Raising a lower bound a few operators at a time: 4 electrons in 5 orbitals of the triplet [AlH2][SiH] with its H3–Al–Si–H5 dihedral at 180°

The triplet AlH₃Si (SMILES [AlH2][SiH]), turned about its Al–Si bond so that the dihedral H3–Al–Si–H5 is 180° (from 88°). Bond lengths in Å: Al–Si 2.36. We keep 4 electrons in 5 atom-centred combinations of ROHF/6-31G* orbitals of the triplet, and freeze the other 26. They are 1 = sp(Al→Si), 2 = sp(Si→Al), 3 = sp(Si), 4 = p(Si), 5 = p(Al).

Let a_p and b_p remove an up and a down electron from orbital p, and E_pq = a_p†a_q + b_p†b_q. Then H = Σ h_pq E_pq + ½ Σ (pq|rs) (E_pq E_rs − δ_qr E_ps) is defined by these rounded integrals, with h_pq = h_qp and (pq|rs) = (qp|rs) = (rs|pq). Any others are set to zero. That can drop small repulsion integrals. With that and the rounding, this H is only a model of the active space. Energies are in millihartree.
h11 = −1055, h22 = −1488, h33 = −1231, h44 = −1204, h55 = −820, h12 = −304, h13 = 54, h14 = −1, h15 = 1, h23 = −74, h24 = 1, h25 = −5, h35 = −3, h45 = −73
(11|11) = 388, (11|22) = 310, (11|33) = 221, (11|44) = 235, (11|55) = 305, (22|22) = 509, (22|33) = 344, (22|44) = 367, (22|55) = 228, (33|33) = 408, (33|44) = 330, (33|55) = 171, (44|44) = 363, (44|55) = 189, (55|55) = 318
(12|12) = 12, (13|13) = 13, (14|14) = 5, (15|15) = 37, (23|23) = 33, (24|24) = 55, (25|25) = 2, (34|34) = 31, (45|45) = 3
(11|12) = 25, (11|13) = −32, (11|23) = −16, (11|45) = 8, (22|12) = 32, (22|13) = −16, (22|23) = −8, (22|45) = 7, (33|12) = 9, (33|13) = 19, (33|23) = 26, (33|45) = −2, (44|12) = 14, (44|13) = 4, (44|23) = 9, (44|45) = 2, (55|12) = 6, (55|13) = −21, (55|23) = −7
(12|13) = −6, (12|23) = −6, (12|45) = 4, (13|23) = 7, (13|45) = −3, (14|15) = 9, (14|24) = 9, (14|25) = 2, (14|34) = 5, (14|35) = −2, (15|24) = 14, (15|34) = 2, (15|35) = −4, (23|45) = −2, (24|25) = 3, (24|34) = 19, (24|35) = −4, (34|35) = −2

E₀ is the lowest energy of this finite-basis H for N↑ = 3 up and N↓ = 1 down electrons. Write u_p = a_p†a_p and d_p = b_p†b_p for the occupations. ⟨H⟩ is linear in the moments, the expectation values of normal-ordered products, which make up the reduced density matrices (RDMs). As H is real, we can take the state to be real, so that a product and its adjoint have the same moment. Minimizing ⟨H⟩ over all values of the moments that meet a chosen set of necessary conditions is a semidefinite program, and gives a lower bound (the variational 2-RDM method, or bootstrap).

The N-representability conditions that we impose are:
- Sum rules: ⟨(N↑ − 3)X⟩ = ⟨(N↓ − 1)X⟩ = 0, where X is 1, a_p†a_q or b_p†b_q.
- Box bounds: a product of occupations has a moment between 0 and 1, and any other moment is within ±0.5.
- ⟨A†A⟩ ≥ 0 for each single operator A that is a product of one or two creators or annihilators.
- The square O†O has ⟨O†O⟩ ≥ 0 for every real combination O of the operators in a chosen basis, so that their moment matrix ⟨A†B⟩ is positive semidefinite. It has a block for each way of changing N↑ and N↓: a†a (with b†b and 1), a†b, b†a, aa, ba, bb, a†a†, a†b†, b†b†, a, b, a† and b†. Complete blocks give the P (pair), Q (hole pair) and G (particle–hole) conditions.

This H is small enough to diagonalize, so we do that first. To make a trial state, we take the main kets of the exact lowest state, and optimize and round their amplitudes. This trial state, which we don't normalize, gives an upper bound. In its kets, pq creates the singlet pair a_p†b_q† + a_q†b_p†, pp creates a_p†b_p†, and a lone p creates a_p†.
ψ = 500|22 3 4⟩ + 451|12 3 4⟩ + 313|11 3 4⟩ + 228|22 3 5⟩ + 156|12 3 5⟩ − 154|22 1 4⟩ + 104|11 2 4⟩ + 89|11 3 5⟩ − 45|22 1 5⟩ − 43|33 2 5⟩ − 33|33 1 5⟩ − 32|33 1 4⟩ − 28|33 2 4⟩ + 26|44 2 5⟩ + 22|11 2 5⟩ + 18|34 1 2⟩ + 18|44 1 5⟩ − 12|23 1 5⟩ − 10|55 2 4⟩ − 10|55 3 4⟩ − 7|22 4 5⟩ − 7|24 1 3⟩ − 6|12 4 5⟩ − 5|15 2 3⟩ + 5|25 3 4⟩ − 4|11 4 5⟩ − 4|55 1 4⟩ + 3|15 3 4⟩
Its energy is U ≈ −3758.781, and its correlation energy, counted from the determinant of its most occupied natural orbitals, is 7.6. The orbitals hold 0.79, 1.24, 0.96, 0.87 and 0.13 electrons, each rounded separately. By the gap we mean U minus the lower bound, and by a gain or loss a rise or fall of the lower bound. We also solve with complete blocks beforehand, and use that bound and E₀ to judge our progress and decide when to stop.

We start from 83 operators, and add 12 by a quick search that, after each solve, takes the candidate with the highest estimated gain per operator. That gives this basis:
Complete blocks: a, b, a†, b†
Block a†a: 1, u1, a1†a2, a2†a1, u2, a2†a3, a3†a1, u3, u4, a4†a5, a5†a4, u5, d1, b1†b2, b1†b3, b2†b1, d2, b2†b3, d3, d4, b4†b5, b5†b4, d5
Block a†b: a1†b1, a1†b2, a1†b3, a2†b1, a2†b2, a2†b3, a3†b1, a3†b2, a3†b3, a4†b4, a4†b5, a5†b4, a5†b5
Block b†a: b1†a1, b1†a2, b2†a1, b2†a2, b3†a3, b4†a4, b4†a5, b5†a4, b5†a5
Block aa: a2a1, a5a4
Block ba: b1a1, b2a1, b3a1, b1a2, b2a2, b3a2, b1a3, b3a3, b4a4, b5a4, b4a5, b5a5
Block bb: b2b1, b5b4
Block a†a†: a1†a2†, a4†a5†
Block a†b†: a1†b1†, a1†b2†, a2†b1†, a2†b2†, a3†b2†, a3†b3†, a4†b4†, a4†b5†, a5†b4†, a5†b5†
Block b†b†: b1†b2†, b4†b5†
The bound is then −3778.37.

At each step we look for single operators or small groups that would rule out the current minimizer, and shortlist them, mainly by cheap estimates that use ψ. We try each candidate by solving again, and keep the one that raises the bound most per operator. Those that we show or work through are picked afterwards: the winner, and a sample that favours large gains and violations. Choices are made before rounding, and ties or very near ties are broken arbitrarily. Gains, losses and computed bounds follow from the rounded gaps, so a very small gain or loss shows as zero. Moments, matrix entries, weights and other diagnostics are each rounded from unrounded values, so they can disagree in the last digits, or show as zero when small. Numbers are computed in floating point unless they are called proved. Proved bounds are rounded outwards, and the windows between them come from the printed numbers, as do percentages. By the minimizer we mean the optimal moments, taken near their analytic centre if they aren't unique.

The dual solution is a certificate: it writes ⟨H⟩ as the bound plus nonnegative terms, such as weighted squares. A term's slack is its value in ψ, so the slacks add up to the gap and show where the bound, or ψ, falls short. In a tight certificate, an operator's square can therefore have a large weight only if the operator nearly annihilates ψ. A certificate's split into squares isn't unique, so squares that we quote in different places can come from different splits. In tables, O combines the new operators, and perhaps some already in the basis, so that its square has a negative average at the minimizer.

Step 1. The gap is 19.59. We try 31 candidates, and show 7.
Slack in each block or other part of the certificate, leaving out any that rounds to zero: box bounds 16.0, single operators 0.2, a†a 1.4, a†b 0.3, b†a 0.1, ba 0.4, a†a† 0.1, a†b† 0.6, a 0.1, b 0.1, a† 0.3.
The off-diagonal moments that lower the minimizer's energy most, relative to ψ, are ⟨a2†a3†a5a4⟩ = 0.5 (0.00 in ψ; coefficient −8 in ⟨H⟩, counting every term with this moment), ⟨b1†b3†b5b4⟩ = 0.5 (0.00 in ψ; coefficient −8 in ⟨H⟩) and ⟨b2†b3†b5b4⟩ = 0.5 (0.00 in ψ; coefficient −8 in ⟨H⟩).
add | O | ⟨O†O⟩ | in ψ | gain
b1†b5, b4†b3 | b1†b5 + b4†b3 | −1.0 | 0.01 | 3.97
a3a1 | a5a4 − 0.7 a3a1 | −0.51 | 0.18 | 3.90
a3a2 | a5a4 − 0.6 a3a2 | −0.38 | 0.21 | 3.86
b3b1 | b3b1 − b5b4 | −1.0 | 0 | 4.05
b3b2 | b3b2 − b5b4 | −1.0 | 0 | 4.00
a2†a3† | a2†a3† − a4†a5† | −1.0 | <0.01 | 4.02
b1†b3†, b2†b3† | b2†b3† + 0.8 b1†b3† − 0.7 b4†b5† | −0.75 | 0.50 | 6.54
We keep b3b1, which takes a pair from sp(Al→Si) and sp(Si). The new certificate has b3b1 in the square of b3b1 + 0.18 b2b1 − 0.013 b5b4, with weight 316, and its cross terms with b3b1 supply all of the coefficient −8 of ⟨b1†b3†b5b4⟩ in ⟨H⟩.

Step 2. The gap is 15.54. We try 31 candidates, and show 11.
Terms with most slack, taking at most one from each block: 8.0(0.5 − ⟨a2†a3†a5a4⟩) has 4.0; 8.0(0.5 − ⟨b2†b3†b5b4⟩) has 4.0.
(a) The minimizer has ⟨a2†a3†a5a4⟩ = 0.5 (0.00 in ψ; coefficient −8 in ⟨H⟩), ⟨u2⟩ = 0.63, ⟨u3⟩ = 0.95, ⟨u4⟩ = 0.86, ⟨u5⟩ = 0.15, ⟨u2u3⟩ = 0.58 and ⟨u4u5⟩ = 0.01. For O = a2†a3† − a4†a5†,
⟨O†O⟩ = [1 − ⟨u2⟩ − ⟨u3⟩ + ⟨u2u3⟩] + [1 − ⟨u4⟩ − ⟨u5⟩ + ⟨u4u5⟩] − 2⟨a2†a3†a5a4⟩ = 0.00 + 0.00 − 1.00 = −1.00, against less than 0.01 in ψ.
Adding a2†a3† would constrain ⟨a2†a3†a5a4⟩, whose box-bound term has slack 4.0. It gains 4.02.
(b) For O = a5a4 − 0.6 a3a2,
⟨O†O⟩ = ⟨u4u5⟩ + 0.36⟨u2u3⟩ − 1.2⟨a2†a3†a5a4⟩ = 0.01 + 0.21 − 0.60 = −0.38, against 0.21 in ψ.
Adding a3a2 would constrain ⟨a2†a3†a5a4⟩, whose box-bound term has slack 4.0. It gains 3.86.
(c) The minimizer has ⟨a1†a3†a5a4⟩ = 0.5 (0.00 in ψ; coefficient −8 in ⟨H⟩), ⟨u1⟩ = 0.41 and ⟨u1u3⟩ = 0.37. For O = a1†a3† − a4†a5†,
⟨O†O⟩ = [1 − ⟨u1⟩ − ⟨u3⟩ + ⟨u1u3⟩] + [1 − ⟨u4⟩ − ⟨u5⟩ + ⟨u4u5⟩] − 2⟨a1†a3†a5a4⟩ = 0.01 + 0.00 − 1.00 = −0.99, against less than 0.01 in ψ.
Adding a1†a3† would constrain ⟨a1†a3†a5a4⟩, whose box-bound term has slack 4.0. It gains 4.01.
Gains from other candidates: a1†a5, a2†a5 and a4†a3 → 7.76; a2†a5, a4†a3 and a5†a3 → 3.79; a3†a2 → 0.32; a3†a5, a4†a1 and a4†a2 → 7.78; b2†b5 → 0.00; a3a1 → 3.90; b3b2 → 4.07; b1†b3† and b2†b3† → 2.92.
We keep b3b2, which takes a pair from sp(Si→Al) and sp(Si).

Step 3. The gap is 11.47. We try 30 candidates, and show 9.
(a) The minimizer has ⟨a1†a3†a5a4⟩ = 0.5 (0.00 in ψ; coefficient −8 in ⟨H⟩), ⟨u1u3⟩ = 0.37 and ⟨u4u5⟩ = 0.01. For O = a5a4 − 0.7 a3a1,
⟨O†O⟩ = ⟨u4u5⟩ + 0.49⟨u1u3⟩ − 1.4⟨a1†a3†a5a4⟩ = 0.01 + 0.18 − 0.70 = −0.51, against 0.18 in ψ.
Adding a3a1 would constrain ⟨a1†a3†a5a4⟩, whose box-bound term has slack 4.0. It gains 3.90.
(b) The minimizer has ⟨a2†a3†a5a4⟩ = 0.5 (0.00 in ψ; coefficient −8 in ⟨H⟩), ⟨u2⟩ = 0.63, ⟨u3⟩ = 0.95, ⟨u4⟩ = 0.86, ⟨u5⟩ = 0.15 and ⟨u2u3⟩ = 0.58. For O = a2†a3† − a4†a5†,
⟨O†O⟩ = [1 − ⟨u2⟩ − ⟨u3⟩ + ⟨u2u3⟩] + [1 − ⟨u4⟩ − ⟨u5⟩ + ⟨u4u5⟩] − 2⟨a2†a3†a5a4⟩ = 0.00 + 0.00 − 1.00 = −1.00, against less than 0.01 in ψ.
Adding a2†a3† would constrain ⟨a2†a3†a5a4⟩, whose box-bound term has slack 4.0. It gains 4.01.
Gains from other candidates: a1†a3 → 0.34; a3†a2 → 0.35; a3†a5 and a4†a1 → 3.90; a3†a5, a4†a1 and a4†a2 → 7.78; a3a2 → 3.87; b2a3 → 0.56; a1†a3† → 4.00.
We keep a2†a3†, which puts a pair into sp(Si→Al) and sp(Si). The new certificate has a2†a3† in the square of a1†a2† − 0.42 a4†a5† + 0.29 a2†a3†, with weight 33, and its cross terms with a2†a3† supply all of the coefficient −8 of ⟨a2†a3†a5a4⟩ in ⟨H⟩.

Step 4. The gap is 7.46. We try 31 candidates, and show 11.
Slack by part: box bounds 4.0, single operators 0.2, a†a 1.3, a†b 0.3, b†a 0.1, ba 0.4, a†a† 0.1, a†b† 0.6, a 0.1, b 0.1, a† 0.3.
(a) The minimizer has ⟨a3†b2†b4a5⟩ = 0.076 (0.02 in ψ; coefficient −8 in ⟨H⟩), ⟨u3d2⟩ = 0.58 and ⟨u5d4⟩ = 0.002. For O = b4a5 − 0.1 b2a3,
⟨O†O⟩ = ⟨u5d4⟩ + 0.01⟨u3d2⟩ − 0.2⟨a3†b2†b4a5⟩ = 0.0020 + 0.0058 − 0.0152 = −0.0074, against 0.0023 in ψ.
Adding b2a3 gains 0.55.
(b) The minimizer has ⟨a4†b1†b3a5⟩ = 0.062 (0.034 in ψ; coefficient −6 in ⟨H⟩) and ⟨u4u5⟩ = 0.007 (0.002 in ψ). For A = a4†a5, B = u4, C = b3†b1 and D = b2†b1,
⟨A†A⟩ = ⟨u5⟩ − ⟨u4u5⟩ = 0.1388
⟨A†B⟩ = ⟨a4†a5⟩ = 0.3361, ⟨B†B⟩ = ⟨u4⟩ = 0.861
⟨A†C⟩ = ⟨a4†b1†b3a5⟩ = 0.0624, ⟨B†C⟩ = ⟨u4b1†b3⟩ = 0.014, ⟨C†C⟩ = ⟨d1⟩ − ⟨d1d3⟩ = 0.373
⟨A†D⟩ = ⟨a4†b1†b2a5⟩ = 0.185, ⟨B†D⟩ = ⟨u4b1†b2⟩ = 0.407, ⟨C†D⟩ = −⟨d1b2†b3⟩ = 0, ⟨D†D⟩ = ⟨d1⟩ − ⟨d1d2⟩ = 0.37
So O = A − 0.3B − 0.2C − 0.15D has ⟨O†O⟩ = −0.0043, against 0.0086 in ψ.
Adding b3†b1 gains 0.47.
(c) The minimizer has ⟨a1†a3†a5a4⟩ = 0.5 (0.00 in ψ; coefficient −8 in ⟨H⟩), ⟨u1⟩ = 0.41, ⟨u3⟩ = 0.95, ⟨u4⟩ = 0.86, ⟨u5⟩ = 0.15, ⟨u1u3⟩ = 0.37 and ⟨u4u5⟩ = 0.01. For O = a1†a3† − a4†a5†,
⟨O†O⟩ = [1 − ⟨u1⟩ − ⟨u3⟩ + ⟨u1u3⟩] + [1 − ⟨u4⟩ − ⟨u5⟩ + ⟨u4u5⟩] − 2⟨a1†a3†a5a4⟩ = 0.01 + 0.00 − 1.00 = −0.99, against less than 0.01 in ψ.
Adding a1†a3† would constrain ⟨a1†a3†a5a4⟩, whose box-bound term has slack 4.0. It gains 4.01.
Gains from other candidates: a1†a3 → 0.33; a3†a4 and a5†a1 → 2.90; a3†a5 and a4†a1 → 3.90; b2†b5 → 0.00; a3†b5 → 0.00; a3a1 → 3.91; b5a1 → 0.00; a3†a4† → 0.00.
We keep a1†a3†, which puts a pair into sp(Al→Si) and sp(Si). The operator a1†a3† + 1.3 a2†a3† puts an electron into the bonding combination of sp(Al→Si) and sp(Si→Al), φ1 + 1.3φ2 (where φ_p is orbital p), which already holds 1.00 up electrons. So its square averages to only 0.000034 in ψ, against 0.0010 for a1†a3† alone. The new certificate has a1†a3† in the square of a1†a2† − 0.62 a4†a5† + 0.38 a2†a3† + 0.23 a1†a3†, with weight 28, and its cross terms with a1†a3† supply all of the coefficient −8 of ⟨a1†a3†a5a4⟩ in ⟨H⟩.

If a square averages to −v at the minimizer, forcing it up to zero should raise the bound by about kv²/2, where k is its stiffness. A new operator often gains more than that, since it allows other squares too. One extra solve gives the stiffness of every square: 1/k = gᵀ(∇²Φ)⁻¹g, where g is the gradient of that average with respect to the independent moments, and Φ = −μ Σ log det is the interior-point solver's barrier, summed over the blocks and scalar inequalities, at the central path's point with μ = gap/200. These estimates can be a poor guide, so we leave them out at steps where box bounds account for much of the gap, and out of a step's table, or its set of worked examples, if that has an estimate far above the gap.

Step 5. The gap is 3.45. We try 31 candidates, and show 6.
Terms with most slack: the square of u4 − 0.83 d1 + 0.64 d4 − 0.66 + … with weight 49 has 0.5; the square of a3†b2† + 0.43 a2†b1† + 0.4 a2†b2† − 0.2 a1†b2† + … with weight 123 has 0.5; the square of a3† + 0.86 a2† + 0.41 a1† + 0.11 a5† + … with weight 32 has 0.30.
Off the diagonal, the energy is lowered most by ⟨b2†b3⟩ = 0.060 (0.052 in ψ; coefficient −148 in ⟨H⟩), ⟨a4†a5⟩ = 0.336 (0.328 in ψ; coefficient −146 in ⟨H⟩), ⟨a2†b4†b2a4⟩ = −0.023 (−0.012 in ψ; coefficient 110 in ⟨H⟩) and ⟨a3†b2†b4a4⟩ = −0.029 (−0.010 in ψ; coefficient 38 in ⟨H⟩).
The minimizer has ⟨a3†a5⟩ = 0.07 (0.01 in ψ; coefficient −6 in ⟨H⟩). For A = a3†a5, B = a2†a1, C = u3 and D = a1†a2,
⟨A†A⟩ = ⟨u5⟩ − ⟨u3u5⟩ = 0.007
⟨A†B⟩ = ⟨a1†a3†a5a2⟩ = 0, ⟨B†B⟩ = ⟨u1⟩ − ⟨u1u2⟩ = 0.371
⟨A†C⟩ = ⟨a3†a5⟩ = 0.066, ⟨B†C⟩ = ⟨u3a1†a2⟩ = 0.460, ⟨C†C⟩ = ⟨u3⟩ = 0.95
⟨A†D⟩ = ⟨a1†a5†a3a2⟩ = 0, ⟨B†D⟩ = 0, ⟨C†D⟩ = ⟨u3a1†a2⟩ = 0.46, ⟨D†D⟩ = ⟨u2⟩ − ⟨u1u2⟩ = 0.59
So O = A + 0.7B − 0.6C + 0.4D has ⟨O†O⟩ = −0.061, against 0.013 in ψ.
Adding a3†a5 would give the enlarged matrix the lowest eigenvalue −0.059, whose eigenvector's square has stiffness 0.21, which suggests a gain of less than 0.01. It gains 0.00. The new minimizer satisfies this square mainly by moving ⟨a1†a3†a5a2⟩ from 0 to 0.032.
Other candidates:
add | lowest eigenvector of the enlarged matrix | eigenvalue −v | eigenvector's square in ψ | k | kv²/2 | gain
a3†a2 | 0.7 a3†a2 − 0.4 b4†b5 + 0.3 u5 − 0.3 b5†b4 + … | −0.030 | 0.0043 | 290 | 0.13 | 0.34
b3†b2 | 0.8 a4†a5 + 0.3 d3 − 0.3 u4 − 0.1 b3†b2 + … | −0.010 | 0.0030 | 4900 | 0.25 | 0.50
b5†b2 | 0.7 d5 + 0.3 u1 − 0.2 a1†a2 − 0.06 b5†b2 + … | −0.0017 | 0.0031 | 41 | <0.01 | 0.00
b2a3 | 0.7 b4a5 − 0.5 b2a3 + 0.4 b1a3 + 0.2 b3a3 + … | −0.030 | 0.0029 | 540 | 0.24 | 0.54
b4b1, b5b1, b5b3 | 0.7 b4b1 − 0.6 b5b3 + 0.4 b5b1 | −0.0023 | 0 | 8300 | 0.02 | 0.04
We keep b2a3, which takes a pair from sp(Si→Al) and sp(Si). The operator b2a3 − 1.3 b1a3 takes an electron from the antibonding combination of sp(Si→Al) and sp(Al→Si), φ2 − 1.3φ1, which holds only 0.005 down electrons. So its square averages to only 0.014 in ψ, against 0.58 for b2a3 alone. The new certificate has b2a3 in the square of b3a3 − 0.91 b2a1 − 0.54 b2a3 + 0.31 b1a3 + …, with weight 78.

Step 6. The gap is 2.908. We try 30 candidates.
As a check, we then solve for each operator not yet in block a†a, with these gains: a1†a3 → 0.293; a1†a4 → 0.000; a1†a5 → 0.000; a2†a4 → 0.000; a2†a5 → 0.000; a3†a2 → 0.322; a3†a4 → 0.000; a3†a5 → 0.000; a4†a1 → 0.000; a4†a2 → 0.000; a4†a3 → 0.000; a5†a1 → 0.000; a5†a2 → 0.000; a5†a3 → 0.000; b1†b4 → 0.000; b1†b5 → 0.000; b2†b4 → 0.000; b2†b5 → 0.000; b3†b1 → 0.365; b3†b2 → 0.280; b3†b4 → 0.000; b3†b5 → 0.000; b4†b1 → 0.000; b4†b2 → 0.000; b4†b3 → 0.000; b5†b1 → 0.001; b5†b2 → 0.009; b5†b3 → 0.000.
And for each not yet in block a†b†: a1†b3† → 0.109; a1†b4† → 0.000; a1†b5† → 0.000; a2†b3† → 0.160; a2†b4† → 0.000; a2†b5† → 0.000; a3†b1† → 0.132; a3†b4† → 0.000; a3†b5† → 0.000; a4†b1† → 0.000; a4†b2† → 0.000; a4†b3† → 0.000; a5†b1† → 0.000; a5†b2† → 0.000; a5†b3† → 0.000.
The best of these is also the best of our candidates. We keep b3†b1, which moves an electron from sp(Al→Si) to sp(Si).

Step 7. The gap is 2.543. We try 31 candidates, and show 12.
Slack by part: single operators 0.22, a†a 0.83, a†b 0.31, b†a 0.15, ba 0.27, a†a† 0.11, a†b† 0.24, a 0.05, b 0.11, a† 0.25.
Terms with most slack: the square of d4 + 0.91 u4 − 0.84 d1 − 0.75 u5 + … with weight 41 has 0.5; the square of a3† + 0.82 a2† + 0.39 a1† + 0.08 a5† + … with weight 43 has 0.25; the square of a3†a4† with weight 65 has 0.19.
(a) The minimizer has ⟨a3†a5⟩ = 0.037 (0.011 in ψ; coefficient −6 in ⟨H⟩), ⟨u3⟩ = 0.954, ⟨u4⟩ = 0.864, ⟨u5⟩ = 0.138, ⟨u3u4⟩ = 0.818, ⟨u4u5⟩ = 0.002 and ⟨u4a3†a5⟩ = 0.025. For O = a3†a4† − a4†a5†,
⟨O†O⟩ = [1 − ⟨u3⟩ − ⟨u4⟩ + ⟨u3u4⟩] + [1 − ⟨u4⟩ − ⟨u5⟩ + ⟨u4u5⟩] − 2[⟨a3†a5⟩ − ⟨u4a3†a5⟩] = 0.000 + 0.000 − 0.024 = −0.024, against 0.0037 in ψ.
Adding a3†a4† would give eigenvalue −0.017 and stiffness 0.15, so we expect less than 0.001. It gains 0.000. The new minimizer satisfies this square mainly by moving ⟨u4a3†a5⟩ from 0.025 to 0.037.
(b) The minimizer has ⟨a2†a4†a5a3⟩ = 0.060 (0.040 in ψ; coefficient −4 in ⟨H⟩), ⟨u2⟩ = 0.628, ⟨u2u3⟩ = 0.583, ⟨u2a4†a5⟩ = 0.218 and ⟨a2†a5†a4a3⟩ = 0.05. For O = a3†a2 − 0.9 a4†a5 + 0.4 u2 − 0.1 a5†a4,
⟨O†O⟩ = [⟨u2⟩ − ⟨u2u3⟩] + 0.81[⟨u5⟩ − ⟨u4u5⟩] + 0.16⟨u2⟩ + 0.01[⟨u4⟩ − ⟨u4u5⟩] − 1.8⟨a2†a4†a5a3⟩ − 0.2⟨a2†a5†a4a3⟩ − 0.8⟨u2a4†a5⟩ = 0.264 (diagonal) − 0.292 (cross terms) = −0.028, against 0.0087 in ψ.
Adding a3†a2 would give eigenvalue −0.033 and stiffness 240, so we expect 0.13. It gains 0.309.
(c) The minimizer has ⟨b1†b4†b5b3⟩ = 0.0022 (0.0000 in ψ; coefficient −10 in ⟨H⟩), ⟨d1d4⟩ = 0 and ⟨d3d5⟩ = 0. For O = b4b1 − b5b3,
⟨O†O⟩ = ⟨d1d4⟩ + ⟨d3d5⟩ − 2⟨b1†b4†b5b3⟩ = 0.0000 + 0.0000 − 0.0044 = −0.0044, against 0 in ψ.
Adding b4b1 and b5b3 would give eigenvalue −0.0022 and stiffness 10000, so we expect 0.024. They gain 0.024, though neither helps alone.
Gains from other candidates: a1†a3 → 0.290; a3†a5 → 0.000; a4†a2 → 0.000; a5†a1 → 0.000; a5†a2 → 0.000; b4b1 and b5b1 → 0.026; b4b1, b5b1 and b5b3 → 0.045; a3†b1† → 0.149; a5†b1† and a5†b2† → 0.000.
We keep a3†a2, which moves an electron from sp(Si→Al) to sp(Si).

Step 8. The gap is 2.234. We try 30 candidates, and show 11.
(a) The minimizer has ⟨d5a2†a5⟩ = 0.006 (0.000 in ψ; coefficient 0 in ⟨H⟩), ⟨d5a2†a4⟩ = −0.006 (0.000 in ψ; coefficient 0 in ⟨H⟩), ⟨u2d5⟩ = 0.001, ⟨u4d5⟩ = 0.000, ⟨u5d5⟩ = 0.000 and ⟨d5a4†a5⟩ = 0.000. For O = b5a2 + 0.7 b5a4 − 0.7 b5a5,
⟨O†O⟩ = ⟨u2d5⟩ + 0.49⟨u4d5⟩ + 0.49⟨u5d5⟩ + 1.4⟨d5a2†a4⟩ − 1.4⟨d5a2†a5⟩ − 0.98⟨d5a4†a5⟩ = 0.0010 + 0.0000 + 0.0000 − 0.0084 − 0.0084 + 0.0000 = −0.0158, against 0.0005 in ψ.
Adding b5a2 would give eigenvalue −0.014 and stiffness 0.10, so we expect less than 0.001. It gains 0.000.
(b) The minimizer has ⟨d5a3†a5⟩ = 0.0079 (0.000 in ψ; coefficient 0 in ⟨H⟩), ⟨u3u5⟩ = 0.135 (0.126 in ψ), ⟨u5⟩ = 0.137 and ⟨d5⟩ = 0.001. For O = d5 − 0.9 a3†a5,
⟨O†O⟩ = ⟨d5⟩ + 0.81[⟨u5⟩ − ⟨u3u5⟩] − 1.8⟨d5a3†a5⟩ = 0.0010 + 0.0016 − 0.0142 = −0.0116, against 0.0037 in ψ.
Adding a3†a5 would give eigenvalue −0.036 and stiffness 0.14, so we expect less than 0.001. It gains 0.000. The new minimizer satisfies this square mainly by moving ⟨d5a3†a5⟩ from 0.0079 to 0.0000.
(c) The minimizer has ⟨u5b2†b5⟩ = 0.015 (0.000 in ψ; coefficient 0 in ⟨H⟩). For A = b2†b5, B = u5 and C = a5†a4,
⟨A†A⟩ = ⟨d5⟩ − ⟨d2d5⟩ = 0.001
⟨A†B⟩ = ⟨u5b2†b5⟩ = 0.015, ⟨B†B⟩ = ⟨u5⟩ = 0.137
⟨A†C⟩ = ⟨a4†b2†b5a5⟩ = 0, ⟨B†C⟩ = ⟨a4†a5⟩ = 0.330, ⟨C†C⟩ = ⟨u4⟩ − ⟨u4u5⟩ = 0.86
So O = A − 0.7B + 0.3C has ⟨O†O⟩ = −0.014, against 0.0047 in ψ.
Adding b2†b5 would give eigenvalue −0.021 and stiffness 0.11, so we expect less than 0.001. It gains 0.000. The new minimizer satisfies this square mainly by moving ⟨u5b2†b5⟩ from 0.015 to 0.004.
Gains from other candidates: a4†a1 and a4†a2 → 0.012; a4†a2 → 0.000; b3†b2 → 0.086; b1†a3 → 0.066; b4b1 and b5b3 → 0.021; a3†a4† → 0.000; a1†b3† → 0.099; a3†b1† → 0.175.
We keep a3†b1†, which puts a pair into sp(Al→Si) and sp(Si). The operator a3†b1† + 1.3 a3†b2† puts an electron into the bonding combination of sp(Al→Si) and sp(Si→Al), φ1 + 1.3φ2, which already holds 0.99 down electrons. So its square averages to only 0.0054 in ψ, against 0.030 for a3†b1† alone. The new certificate has a3†b1† in the square of a3†b2† + 0.6 a3†b1† − 0.33 a1†b2† − 0.28 a1†b1† + …, with weight 94, and its cross terms with a3†b1† supply −113 of the coefficient −608 of ⟨b1†b2⟩ in ⟨H⟩.

Step 9. The gap is 2.059. We try 31 candidates, and show 10.
Off the diagonal, the energy is lowered most by ⟨a2†b4†b2a4⟩ = −0.024 (−0.012 in ψ; coefficient 110 in ⟨H⟩), ⟨b2†b3⟩ = 0.057 (0.052 in ψ; coefficient −148 in ⟨H⟩), ⟨a4†a5⟩ = 0.3302 (0.3278 in ψ; coefficient −146 in ⟨H⟩) and ⟨a2†b2†b4a4⟩ = −0.0040 (−0.0009 in ψ; coefficient 110 in ⟨H⟩).
add | eigenvector | −v | in ψ | k | kv²/2 | gain
a1†a3 | 0.4 b4†b5 − 0.4 a2†a3 − 0.4 a4†a5 − 0.3 a1†a3 + … | −0.0021 | 0.0016 | 2200 | 0.005 | 0.033
a3†a5 | 0.7 a3†a5 − 0.2 u3 − 0.2 u1 + 0.2 a1†a2 + … | −0.037 | 0.0068 | 0.13 | <0.001 | 0.000
b2†b5 | 0.7 b2†b5 − 0.3 u5 + 0.3 a2†a1 + 0.2 a1†a2 + … | −0.020 | 0.0027 | 0.10 | <0.001 | 0.000
b3†b2 | 0.4 b4†b5 − 0.3 b3†b1 − 0.3 d3 + 0.3 b3†b2 + … | −0.0017 | 0.0030 | 9800 | 0.014 | 0.087
a3†b5 | 0.7 a3†b5 − 0.4 a3†b2 + 0.4 a5†b5 − 0.3 a3†b1 + … | −0.015 | 0.0002 | 0.10 | <0.001 | 0.000
b1†a3 | 0.6 b1†a1 − 0.5 b1†a2 + 0.5 b2†a1 + 0.1 b1†a3 + … | −0.00050 | 0.0012 | 220000 | 0.028 | 0.041
a5a1, a5a2 | 0.6 a5a4 − 0.6 a5a1 + 0.5 a5a2 + 0.3 a2a1 | −0.027 | 0.0045 | 0.13 | <0.001 | 0.000
b4b1, b5b3 | 0.7 b4b1 − 0.7 b5b3 | −0.0018 | 0 | 12000 | 0.019 | 0.020
a2†b3† | 0.6 a3†b2† + 0.5 a3†b3† + 0.5 a2†b2† + 0.2 a2†b3† + … | −0.0010 | 0.00062 | 77000 | 0.039 | 0.110
a5†b2† | 0.7 a3†b2† + 0.6 a2†b2† + 0.3 a1†b2† + 0.1 a5†b2† + … | −0.0049 | 0.0045 | 1.8 | <0.001 | 0.000
We keep a2†b3†, which puts a pair into sp(Si→Al) and sp(Si). The operator a2†b3† + 3 a3†b3† puts an electron into the combination of orbitals φ2 + 3φ3, which already holds 1.00 up electrons. So its square averages to only 0.015 in ψ, against 0.37 for a2†b3† alone. The new certificate has a2†b3† in the square of a2†b2† + 0.64 a3†b2† + 0.56 a2†b1† + 0.3 a3†b3† + 0.13 a2†b3† + …, with weight 158, and its cross terms with a2†b3† supply −41 of the coefficient −148 of ⟨b2†b3⟩ in ⟨H⟩.

Step 10. The gap is 1.949. We try 42 candidates, and show 6.
Gains from some candidates: a3†a5 → 0.000; b3†b2 → 0.057; a2†b5 → 0.000; b1†a3 → 0.037; b4b1 and b5b3 → 0.015; a1†a4† and a2†a4† → 0.022.
A larger group can help where its members can't. So when progress is slow, we may also add many of a block's operators at once, and repeatedly drop those that the certificate needs least. Of the groups along the way that are small enough for one step (never over 14) and keep over 15% of the gain that the pruning starts with, we take the one that gains most per operator. Blocks that are hardly violated or lack fewer than four operators are left out. A dash means that the operators added gain too little to be worth pruning, or that pruning left no such group.
block | lowest eigenvalue if complete | missing operators | gain from all | group left by pruning | its gain | per operator
a†a | −0.061 | 26 | 1.396 | a2†a4, a3†a5, a4†a1, a4†a2, a5†a1, a5†a2, b1†b4, b1†b5, b2†b4, b2†b5, b3†b2, b4†b2 | 1.011 | 0.084
a†b | −0.017 | 12 | 1.293 | a4†b1, a4†b2 | 0.258 | 0.129
b†a | −0.048 | 16 | 0.337 | b1†a3, b1†a4, b1†a5, b2†a3, b2†a5, b3†a5, b4†a3 | 0.247 | 0.035
aa | −0.044 | 8 | 0.102 | – | – | –
ba | −0.020 | 12 | 1.103 | b4a1, b1a5, b2a5 | 0.460 | 0.153
bb | −0.0016 | 6 | 0.028 | – | – | –
a†a† | −0.022 | 6 | 0.274 | a1†a4†, a1†a5†, a2†a4†, a2†a5†, a3†a4†, a3†a5† | 0.274 | 0.046
a†b† | −0.040 | 13 | 0.364 | a2†b4†, a4†b1†, a4†b2†, a4†b3† | 0.216 | 0.054
We keep b4a1, b1a5 and b2a5.

Step 11. The gap is 1.489. We try 30 candidates, and show 7.
Slack by part: single operators 0.03, a†a 0.31, a†b 0.10, b†a 0.14, ba 0.23, a†a† 0.12, a†b† 0.16, a 0.05, b 0.11, a† 0.24.
Terms with most slack: the square of a3† + 0.83 a2† + 0.39 a1† + 0.08 a5† + … with weight 44 has 0.24; the square of b2†a1 − 0.71 b2†a2 + 0.63 b1†a1 − 0.57 b1†a2 + … with weight 48 has 0.13.
add | eigenvector | −v | in ψ | k | kv²/2 | gain
a1†a3 | 0.7 b4†b5 − 0.3 a2†a3 − 0.3 a1†a3 − 0.2 u5 + … | −0.0012 | 0.0011 | 12000 | 0.009 | 0.026
a3†a5 | 0.7 a3†a5 − 0.2 u3 − 0.2 d5 + 0.2 d2 + … | −0.041 | 0.0054 | 0.14 | <0.001 | 0.000
b3†b2 | 0.7 a4†a5 − 0.3 b3†b2 + 0.3 b3†b1 − 0.3 b4†b5 + … | −0.0024 | 0.0010 | 2500 | 0.007 | 0.028
a5†b2 | 0.8 a5†b5 + 0.5 a5†b4 − 0.2 a3†b2 − 0.06 a5†b2 + … | −0.0016 | 0.0012 | 130 | <0.001 | 0.052
b5a1 | 0.7 b5a1 − 0.4 b2a1 − 0.3 b5a5 − 0.3 b1a1 + … | −0.022 | 0.0002 | 0.078 | <0.001 | 0.063
a5†b1† | 0.7 a3†b1† + 0.6 a2†b1† + 0.3 a1†b1† + 0.09 a5†b1† + … | −0.0041 | 0.0042 | 53 | <0.001 | 0.016
a5†b1†, a5†b2† | 0.5 a5†b2† + 0.4 a5†b1† + 0.4 a3†b2† + 0.3 a3†b1† + … | −0.045 | 0.0036 | 0.23 | <0.001 | 0.114
We keep b5a1, which takes a pair from sp(Al→Si) and p(Al). Since b5a1 takes an electron from the nearly empty p(Al), it nearly annihilates ψ, and its square averages to only 0.0001 there. The new certificate has b5a1 in the square of b5a1 − 0.26 b4a1 + 0.24 b1a5 − 0.1 b2a5, with weight 101, and its cross terms with b5a1 supply 48 of the coefficient 74 of ⟨a1†b5†b1a5⟩ in ⟨H⟩.

Step 12. The gap is 1.426. We try 30 candidates, and show 7.
add | eigenvector | −v | in ψ | k | kv²/2 | gain
a3†a5 | 0.7 a3†a5 − 0.2 u3 + 0.2 d2 − 0.2 d5 + … | −0.040 | 0.0054 | 0.14 | <0.001 | 0.000
b2†b5 | 0.7 b2†b5 + 0.5 a2†a1 + 0.3 a4†a5 − 0.2 u2 + … | −0.019 | 0.0014 | 0.10 | <0.001 | 0.052
b3a5 | 0.7 b3a5 − 0.6 b3a1 − 0.4 b3a3 − 0.2 b3a2 + … | −0.023 | 0.0004 | 0.18 | <0.001 | 0.010
b4b1, b5b3 | 0.7 b4b1 − 0.7 b5b3 | −0.0010 | 0 | 7400 | 0.004 | 0.004
a3†a4† | 0.7 a3†a4† − 0.5 a4†a5† + 0.4 a2†a3† − 0.3 a1†a3† + … | −0.018 | 0.0019 | 0.086 | <0.001 | 0.000
a5†b1†, a5†b2† | 0.5 a5†b2† + 0.4 a5†b1† + 0.4 a3†b2† + 0.3 a3†b1† + … | −0.043 | 0.0034 | 0.22 | <0.001 | 0.128
a5†b2† | 0.7 a3†b2† + 0.6 a2†b2† + 0.3 a1†b2† + 0.1 a5†b2† + … | −0.0056 | 0.0052 | 6.6 | <0.001 | 0.000
We keep a5†b1† and a5†b2†. The operator a5†b1† + 1.3 a5†b2† puts an electron into the bonding combination of sp(Al→Si) and sp(Si→Al), φ1 + 1.3φ2, which already holds 0.99 down electrons. So its square averages to only 0.019 in ψ, against 0.52 for a5†b1† alone. The new certificate has a5†b1† in the square of a3†b1† + 0.78 a2†b1† − 0.72 a3†b2† + 0.25 a5†b1† + …, with weight 10, and its cross terms with a5†b1† supply −4.9 of the coefficient −6 of ⟨a3†a5⟩ in ⟨H⟩.

Step 13. The gap is 1.298. We try 30 candidates, and show 13.
(a) The minimizer has ⟨u1a3†a5⟩ = 0.032 (0.004 in ψ; coefficient 0 in ⟨H⟩), ⟨u1⟩ = 0.416, ⟨u2⟩ = 0.628, ⟨u5⟩ = 0.133, ⟨u1u2⟩ = 0.044, ⟨u3u5⟩ = 0.130, ⟨a1†a2⟩ = 0.462 and ⟨a1†a5†a3a2⟩ = 0. For O = a3†a5 − 0.5 u1 + 0.4 a1†a2,
⟨O†O⟩ = [⟨u5⟩ − ⟨u3u5⟩] + 0.25⟨u1⟩ + 0.16[⟨u2⟩ − ⟨u1u2⟩] − ⟨u1a3†a5⟩ + 0.8⟨a1†a5†a3a2⟩ − 0.4⟨a1†a2⟩ = 0.0030 + 0.1040 + 0.0934 − 0.0320 + 0.0000 − 0.1848 = −0.0164, against 0.016 in ψ.
Adding a3†a5 would give eigenvalue −0.033 and stiffness 0.069, so we expect less than 0.001. It gains 0.003.
(b) The minimizer has ⟨d2a3†a5⟩ = 0.030 (0.007 in ψ; coefficient 0 in ⟨H⟩) and ⟨b2†b5⟩ = 0.022 (0.004 in ψ; coefficient −10 in ⟨H⟩). For A = a3†b2, B = a5†b5, C = a2†b2 and D = a5†b2,
⟨A†A⟩ = ⟨d2⟩ − ⟨u3d2⟩ = 0.0287
⟨A†B⟩ = −⟨a3†b5†b2a5⟩ = 0.0004, ⟨B†B⟩ = ⟨d5⟩ − ⟨u5d5⟩ = 0.0003
⟨A†C⟩ = −⟨d2a2†a3⟩ = −0.0848, ⟨B†C⟩ = −⟨a2†b5†b2a5⟩ = −0.0012, ⟨C†C⟩ = ⟨d2⟩ − ⟨u2d2⟩ = 0.252
⟨A†D⟩ = −⟨d2a3†a5⟩ = −0.030, ⟨B†D⟩ = ⟨b2†b5⟩ − ⟨u5b2†b5⟩ = 0.021, ⟨C†D⟩ = −⟨d2a2†a5⟩ = −0.011, ⟨D†D⟩ = ⟨d2⟩ − ⟨u5d2⟩ = 0.52
So O = A − 0.7B + 0.3C + 0.1D has ⟨O†O⟩ = −0.0038, against 0.0038 in ψ.
Adding a5†b2 would give eigenvalue −0.0035 and stiffness 290, so we expect 0.002. It gains 0.310.
Gains from other candidates: a4†a3 and a5†a3 → 0.045; b3†b2 → 0.017; a1†b5 → 0.065; a5†b1 → 0.290; b5a2 → 0.036; b2a4 → 0.054; b4b1 and b4b2 → 0.031; b5b1, b4b2 and b5b2 → 0.041; b5b1 and b5b2 → 0.031; a1†b5† → 0.030; a5†b3† → 0.000.
We keep a5†b2, which moves an electron from sp(Si→Al) to p(Al) and flips its spin. The new certificate has a5†b2 in the square of a3†b2 − 0.9 a5†b5 + 0.74 a2†b2 + 0.06 a5†b2 + …, with weight 75, and its cross terms with a5†b2 supply −7.7 of the coefficient −10 of ⟨b2†b5⟩ in ⟨H⟩.

Step 14. The gap is 0.988. We try 30 candidates, and show 4.
Terms with most slack: the square of u1 − 0.61 d4 − 0.41 u4 − 0.39 + … with weight 103 has 0.14; the square of b2†a1 − 0.72 b2†a2 + 0.62 b1†a1 − 0.56 b1†a2 + … with weight 49 has 0.13; the square of a4†a5† − 0.49 a1†a2† − 0.2 a2†a3† + 0.05 a1†a3† with weight 94 has 0.09.
Gains from some candidates: b5a2 → 0.036; b5b1, b4b2 and b5b2 → 0.046; a1†b5† → 0.011; a4†b2† → 0.000.
We again try pruning whole blocks.
block | lowest eigenvalue if complete | missing operators | gain from all | group left by pruning | its gain | per operator
a†a | −0.025 | 26 | 0.691 | a1†a4, a1†a5, a2†a4, a3†a5, a4†a1, a4†a2, b2†b4, b4†b2 | 0.310 | 0.039
a†b | −0.015 | 11 | 0.518 | a3†b4, a4†b3 | 0.150 | 0.075
b†a | −0.020 | 16 | 0.085 | – | – | –
aa | −0.022 | 8 | 0.017 | – | – | –
ba | −0.014 | 8 | 0.437 | b4a2, b5a2, b2a4 | 0.205 | 0.068
bb | −0.0014 | 6 | 0.065 | – | – | –
a†a† | −0.012 | 6 | 0.073 | – | – | –
a†b† | −0.020 | 11 | 0.028 | – | – | –
We keep a3†b4 and a4†b3.

Step 15. The gap is 0.838. We try 30 candidates, and show 10.
add | eigenvector | −v | in ψ | k | kv²/2 | gain
a1†a4 | 0.5 u1 − 0.4 u4 − 0.4 d4 − 0.04 a1†a4 + … | −0.00061 | 0.0019 | 37 | <0.001 | 0.000
a3†a5 | 0.7 a3†a5 + 0.3 a2†a1 + 0.3 a1†a2 − 0.3 u1 + … | −0.012 | 0.0035 | 0.053 | <0.001 | 0.006
b3†b2 | 0.5 d3 + 0.4 u4 − 0.3 d2 − 0.2 b3†b2 + … | −0.00073 | 0.0011 | 32000 | 0.009 | 0.034
a1†b5 | 0.7 a1†b5 − 0.4 a2†b2 − 0.4 a1†b2 − 0.3 a1†b1 + … | −0.013 | 0.0005 | 0.060 | <0.001 | 0.023
b5a2 | 0.7 b5a2 + 0.4 b2a1 − 0.3 b2a2 + 0.3 b5a4 + … | −0.013 | 0.0004 | 0.040 | <0.001 | 0.045
b1a4 | 0.6 b2a5 + 0.4 b1a1 − 0.4 b1a4 + 0.3 b1a5 + … | −0.0081 | 0.00074 | 0.23 | <0.001 | 0.047
b2a4 | 0.6 b2a5 + 0.3 b5a4 + 0.3 b2a1 − 0.3 b2a4 + … | −0.0071 | 0.0016 | 0.36 | <0.001 | 0.044
b5b1, b5b2 | 0.7 b5b1 − 0.7 b5b2 | −0.00087 | 0 | 87000 | 0.033 | 0.041
a1†b5† | 0.4 a1†b1† + 0.4 a1†b2† + 0.4 a4†b5† + 0.03 a1†b5† + … | −0.00062 | 0.0034 | 10000 | 0.002 | 0.018
a4†b2† | 0.6 a4†b2† − 0.5 a2†b2† + 0.3 a5†b2† − 0.3 a2†b1† + … | −0.010 | 0.0025 | 0.051 | <0.001 | 0.000
We keep b1a4, which takes a pair from sp(Al→Si) and p(Si). To see why b2a5 and b1a4 go together, note that b2a5|22 3 5⟩ = b1a4|12 3 4⟩. These kets have amplitudes 228 and 451 in ψ, so they cancel in b2a5 − 0.51 b1a4. Its square averages to 0.00029 in ψ, against 0.091 for b2a5 alone. The new certificate has b1a4 in the square of b4a1 + 0.85 b2a5 + 0.84 b1a5 − 0.76 b1a4 + …, with weight 20.

Step 16. The gap is 0.791. We try 30 candidates, and show 9.
(a) The minimizer has ⟨a3†b2†b1a4⟩ = 0.023 (−0.002 in ψ; coefficient 0 in ⟨H⟩), ⟨d1⟩ = 0.378, ⟨d2⟩ = 0.612, ⟨u3d1⟩ = 0.365, ⟨u4d2⟩ = 0.521, ⟨u5d2⟩ = 0.09, ⟨d2a4†a5⟩ = 0.216 and ⟨a3†b2†b1a5⟩ = 0.007. For O = a4†b2 + 0.8 a3†b1 + 0.4 a5†b2,
⟨O†O⟩ = [⟨d2⟩ − ⟨u4d2⟩] + 0.64[⟨d1⟩ − ⟨u3d1⟩] + 0.16[⟨d2⟩ − ⟨u5d2⟩] − 1.6⟨a3†b2†b1a4⟩ − 0.8⟨d2a4†a5⟩ − 0.64⟨a3†b2†b1a5⟩ = 0.091 + 0.008 + 0.084 − 0.037 − 0.173 − 0.004 = −0.031, against 0.010 in ψ.
Adding a4†b2 would give eigenvalue −0.031 and stiffness 0.52, so we expect less than 0.001. It gains 0.044.
(b) The minimizer has ⟨d2a1†a4⟩ = 0.0176 (−0.001 in ψ; coefficient 0 in ⟨H⟩), ⟨a2†b2†b1a4⟩ = 0.0098 (−0.001 in ψ; coefficient 0 in ⟨H⟩), ⟨d2a2†a4⟩ = −0.009 (−0.002 in ψ; coefficient 0 in ⟨H⟩), ⟨u1d2⟩ = 0.280, ⟨u2d2⟩ = 0.360, ⟨u4d1⟩ = 0.3440, ⟨d2a1†a2⟩ = 0.288, ⟨u4b1†b2⟩ = 0.4194 and ⟨a1†b2†b1a4⟩ = −0.0003. For O = b1a4 − 0.8 b2a4 + 0.5 b2a1 − 0.4 b2a2,
⟨O†O⟩ = ⟨u4d1⟩ + 0.64⟨u4d2⟩ + 0.25⟨u1d2⟩ + 0.16⟨u2d2⟩ − 1.6⟨u4b1†b2⟩ + ⟨a1†b2†b1a4⟩ − 0.8⟨a2†b2†b1a4⟩ − 0.8⟨d2a1†a4⟩ + 0.64⟨d2a2†a4⟩ − 0.4⟨d2a1†a2⟩ = 0.8050 (diagonal) − 0.8142 (cross terms) = −0.0092, against 0.018 in ψ.
Adding b2a4 would give eigenvalue −0.014 and stiffness 0.20, so we expect less than 0.001. It gains 0.058.
Gains from other candidates: a1†a3 → 0.030; b2†b5 → 0.005; a1†b5 → 0.022; b5a2 → 0.050; b5a3 → 0.008; b4b1, b4b2 and b5b2 → 0.039; a4†b1† → 0.029.
We keep b2a4, which takes a pair from sp(Si→Al) and p(Si). Note that b1a4|12 3 4⟩ = b2a4|22 3 4⟩. These kets have amplitudes 451 and 500 in ψ, so they cancel in b1a4 − 0.9 b2a4. Its square averages to 0.010 in ψ, against 0.35 for b1a4 alone. The new certificate has b2a4 in the square of b1a5 − 0.47 b1a4 + 0.19 b2a4 − 0.18 b4a1 + …, with weight 85.

With 20 operators added, the bound is −3759.514 and the gap is 0.733. We stop here to keep the program small.

To judge what completing one block would gain, we can add up kv²/2 over the negative eigenvectors that it would have at the last minimizer:
block | lowest eigenvalue | Σ kv²/2 | gain
a†a | −0.093 | 0.001 | 0.519
a†b | −0.057 | 0.001 | 0.396
b†a | −0.058 | 0.001 | 0.092
aa | −0.021 | <0.001 | 0.046
ba | −0.043 | <0.001 | 0.309
bb | −0.0012 | 0.033 | 0.049
a†a† | −0.012 | <0.001 | 0.091
a†b† | −0.065 | 0.003 | 0.137
b†b† | 0.0018 | 0 | 0.000
Completing every block, which gives all of P, Q and G, would leave a gap of 0.068. Adding the T1 and T2 conditions as well, ⟨O†O + OO†⟩ ≥ 0 for every cubic O, would leave 0.042.

To see which of the first 15 choices still matter, we take each out of the final basis in turn:
operators | gain when added | loss if removed now
b3b1 | 4.05 | 4.02
b3b2 | 4.07 | 4.01
a2†a3† | 4.01 | 4.02
a1†a3† | 4.01 | 4.01
b2a3 | 0.54 | 0.054
b3†b1 | 0.365 | 0.054
a3†a2 | 0.309 | 0.329
a3†b1† | 0.175 | 0.038
a2†b3† | 0.110 | 0.069
b4a1, b1a5, b2a5 | 0.460 | 0.688
b5a1 | 0.063 | 0.087
a5†b1†, a5†b2† | 0.128 | 0.362
a5†b2 | 0.310 | 0.461
a3†b4, a4†b3 | 0.150 | 0.190
b1a4 | 0.047 | 0.061

Call an orbital full if it holds over 1.5 electrons in ψ, empty if under 0.5, and otherwise half-full. This is what the bound loses when a whole class of operators is taken out of the basis, leaving aside the constant and any linear operators:
takes electrons from | puts them into | operators | loss
half-full | half-full | 36 | 438
empty | half-full | 4 | 31.0
half-full | empty | 5 | 17.21
empty | empty | 4 | 10.07
half-full, half-full | – | 17 | 71.2
empty, half-full | – | 7 | 17.75
empty, empty | – | 1 | 25.07
– | half-full, half-full | 13 | 20.34
– | empty, half-full | 6 | 11.31
– | empty, empty | 1 | 0.365

The sum-of-squares certificate for the conditions that we chose, rounded to rational numbers and verified in exact arithmetic, proves E₀ ≥ −3759.514. These are some of its main squares:
weight | operator | slack
270 | u1 + 0.42 a2†a1 + 0.38 b2†b1 − 0.63 + … | 0.10
210 | a2†b2† + 0.54 a1†b2† + 0.41 a2†b1† + 0.39 a3†b2† + … | 0.04
182 | b2a1 − 0.61 b1a1 − 0.3 b3a1 − 0.28 b1a2 + … | 0.005
124 | a3†b2 + 0.57 a2†b2 + 0.55 a1†b2 + 0.41 a3†b1 + … | 0.01
73 | d1 + 0.79 d4 + 0.7 b2†b1 − 0.71 + … | 0.04
68 | a2†b2 + 0.64 a1†b1 + 0.53 a1†b2 − 0.43 a1†b3 + … | 0.004

With the trial state, we have proved −3759.514 ≤ E₀ ≤ −3758.780, a window of 0.734, or 10% of ψ's correlation energy. Our earlier diagonalization gave E₀ ≈ −3758.822, so the lower bound is off by 0.692 and the upper by 0.042.